A spin glass with local fields on the triangular lattice, repeating every 16 sites

The infinite triangular lattice consists of the integer points (x, y), with metric R² = x² + xy + y². Spins σ = ±1 have H = −Σ J σσ′ − Σ η σ, with bonds on the pairs at R² = 1. The couplings have periods (4,0) and (0,4). Counting x from 0 along each row, the rows y = 0 to 3 of a cell are abcd, efgh, ijkl, mnop. Two letters name a bond, which may cross into the next cell. Unless listed, J = 1 and η = 0.

Sample 1: J = −1 on fg, lo; η = 1 on g; η = −2 on b; η = 2 on c.
Sample 2: J = −1 on an, cg, cp, dh, el, jk, mn; η = 1 on p; η = −2 on b; η = 2 on a, i.
Sample 3: J = −1 on bc, bn, dh, fg, kl; η = 1 on c; η = −2 on b, h; η = 2 on d.
Sample 4: J = −1 on be, bn, dg, el, fg, gh, gk, im, mn; η = −1 on c, g, j; η = −2 on h; η = 2 on f, m, n, o, p.

Bound each sample's ground-state energy per cell, E₀, over all configurations of the infinite lattice.

Per cell, E = −S + 2W, where S is the sum of the strengths |J| and |η|, and W is that sum over the broken (positive) terms. A loop with a negative product of J, or a path [a…b] with a negative product of J and its two end fields, must break one of these terms. If such loops and paths are weighted so that those through each term add to at most its strength, their total weight is at most W. Those tried here repeat no letter, paths have at most 6 terms, and loops must close in the infinite lattice.

Sample 1 has S = 53. Its shortest candidates have 3 terms ([bc], cfg, fgj, klo, lop), and the best weights give W ≥ 3. Breaking bc, fg, lo in every cell would pay for these, but gives [bfc] no break. Allowing up to 4 terms (17 candidates) gives 4.
The certificate puts weight 1 on cfg, lop, [bc], [boc]. So E₀ ≥ −53 + 2·4 = −45.
Setting σ = +1 on the whole cell breaks fg, lo, b (a single letter is a field), so W = 4 and E₀ = −45. The shortest loops and paths proved 75% of W.

Sample 2 has S = 55. Its shortest candidates have 3 terms ([ab], abn, adh, cdg, cdp, cfg, cop, dgh, ehl, eil, gjk, jkn, jmn), and the best weights give W ≥ 7. Breaking ab, cg, cp, dh, el, jk, jm in every cell would pay for these, but gives aebn no break. Allowing up to 4 terms (37 candidates) gives 9.
The certificate puts weight 1 on abn, cfg, cdp, dgh, eil, gjk, jmn, [aeb], [bop]. So E₀ ≥ −55 + 2·9 = −37.
Setting σ = +1 on the whole cell breaks an, cg, cp, dh, el, jk, mn, b, so W = 9 and E₀ = −37. The shortest loops and paths proved 78% of W.

Sample 3 has S = 55. Its shortest candidates have 3 terms (abn, adh, bcf, bco, bno, cfg, dgh, fgj, hkl, klo), and the best weights give W ≥ 5. Breaking bc, bn, dh, fg, kl in every cell would pay for these, but gives [bfc] no break. Allowing up to 4 terms (32 candidates) gives 8.
The certificate puts weight 1 on bcf, fgj, klo, aebn, ahdm, [boc], [bad], [dgh]. So E₀ ≥ −55 + 2·8 = −39.
Setting σ = −1 on the whole cell breaks bc, bn, dh, fg, kl, c, d, so W = 8 and E₀ = −39. The shortest loops and paths proved 63% of W.

Sample 4 has S = 63. Its shortest candidates have 3 terms ([cf], [co], [cp], [fj], [gh], [jm], [jn], [mn], abe, abn, amn, bef, bno, cdg, cfg, ehl, eil, fgj, gjk, ijm, imp, jmn), and the best weights give W ≥ 10. Breaking be, bn, cg, el, gh, gj, im, mn, c, j in every cell would pay for these, but gives [feh] no break. Allowing up to 4 terms (86 candidates) gives 11.
The certificate puts weight 1 on abn, bef, cfg, eil, gjk, imp, jmn, [cp], [fj], [gh], [hlo]. So E₀ ≥ −63 + 2·11 = −41.
Setting σ = −1 only on g breaks be, bn, cg, el, gj, im, mn, c, h, j, so W = 11 and E₀ = −41. The shortest loops and paths proved 91% of W.

All this took 0.2 s, with the cell's loops and paths already listed.